Extended Bose–Hubbard model on the chain at filling 1/2

Each site of the infinite chain holds any number of bosons, n = b†b. A site has 2 neighbours.
H = −Σ_⟨ij⟩ K_ij + 2 Σ_⟨ij⟩ n_i n_j + Σ u_i, with K_ij = b_i†b_j + h.c. and u = 4n(n − 1).
Bound e, the lowest energy per site at mean density ⟨n⟩ = 1/2.

Bounds and percentage ranges are rounded outwards (lower ends down, upper ends up). Gaps and other percentages come from the printed numbers.

Anderson's bound writes H as a sum of overlapping cluster Hamiltonians h, each at least its lowest level. Single bonds need no chemical potential here. Each h conserves N = Σ n, so small N can be diagonalized (levels at or near the minimum are rounded down, to certified floors). For the tail of large N, h is bounded by a sum of one-site floors, since ±K_ij ≤ n_i + n_j, and n_i n_j ≥ 0.
A bond has h = −K₁₂ + 2n₁n₂ + ½(u₁ + u₂). On |1, 1⟩, |2, 0⟩ (symmetrized) it is [2, −2; −2, 4]. For N = 0…2 the lowest levels are 0, −1.0001, 0.764. For whole n the floor is 2n² − 3n ≥ 3n − 4 on each end, so h ≥ 3N − 8, which is at least 1 from N = 3 on. So e ≥ −1.0001 ≥ −1.001.

For the star of bonds around a site, let h be 0.57u − 0.54n at the centre, plus the mean of 0.43u − 0.56n − K + 2n n_centre over its 2 neighbours. For N = 0…5 the lowest levels are 0, −1.129, −1.131, −0.296, 1.443, 4.068. For whole n the floor is 2.28n² − 3.82n ≥ 3n − 4.54 on the centre and 0.86n² − 1.64n ≥ 3n − 6.18 on each of 2 tips, so h ≥ 3N − 16.9, which is at least 1.1 from N = 6 on. The stars add up to H with u replaced by u − 1.1n, so e ≥ 0.55 − 1.131 ≥ −0.581.

Trial states bound e from above. The best Gutzwiller product of one-site states that was found has probabilities P(0), P(1), … ≈ 0.515, 0.471, 0.014, <0.001, … with |⟨b⟩| = 0.61. From its unrounded amplitudes, on-site energy 0.119, neighbours' interaction 0.5 and hopping −0.747 give e ≤ −0.128. Products of clusters of 2 sites, holding 1/2 of the bonds, give −0.295. Matrix-product states of bond dimension 2, 4, 8 and 12 give −0.432, −0.460, −0.465 and −0.465.

In the table, a cluster's bonds first have equal weights within a class, each with its share of its ends. Then each u, n, K_ij and n_i n_j gets its own weight. The chemical potential is optimized for every entry. Sectors up to the listed N are certified one by one, on symmetric states, which hold the lowest level by Perron–Frobenius. An asterisk means that the tail's floor is reached, so a higher N could do better. Gaps from the reweighted bounds to −0.465 are relative to T = 0.768, the size of the hopping energy in the matrix-product state.
clusters | sites | N ≤ | states in the largest sector | e ≥ (equal) | e ≥ (reweighted) | gap | seconds
bonds | 2 | 24 | 13 | −1.001 | −1.001 | 70% | 0.1
stars | 3 | 5 | 12 | −0.582 | −0.580 | 15% | 0.08
4 consecutive sites | 4 | 6 | 44 | −0.632 | −0.571 | 14% | 0.1
5 consecutive sites | 5 | 9 | 365 | −0.540 | −0.513 | 6.3% | 0.6
6 consecutive sites | 6 | 13 | 4284 | −0.563 | −0.511 | 6.0% | 2
7 consecutive sites | 7 | 15 | 27192 | −0.521 | −0.492 | 3.5% | 9
8 consecutive sites | 8 | 17 | 173052 | −0.534 | −0.491* | 3.4% | 120
9 consecutive sites | 9 | 13 | 101850 | −0.510 | −0.485* | 2.6% | 25

For the 9 consecutive sites, leaving the weights of n, of u or of the bonds unoptimized gives −0.488, −0.490 or −0.508. With all weights free, also making equivalent sites agree on every P(n) up to n = 4 adds nothing visible. Thus −0.485 ≤ e ≤ −0.465, and the Gutzwiller bound is too high by 43% to 47% of T.

With the hopping scaled by s, using reweighted 6 consecutive sites:
s | e ≥ | Gutzwiller e ≤ | its largest |⟨b⟩|
1/4 | −0.038 | 0.001 | 0
1/2 | −0.156 | 0.001 | 0
3/4 | −0.321 | 0.001 | 0
5/4 | −0.715 (limited by the tail) | −0.321 | 0.63
3/2 | −0.928 | −0.523 | 0.64
2 | −1.371 | −0.949 | 0.66
As e is concave in s, the true hopping energy at s = 1 is at least (−1.371 + 0.465)/1 = −0.906 and at most (−0.465 + 0.156)/0.5 = −0.618.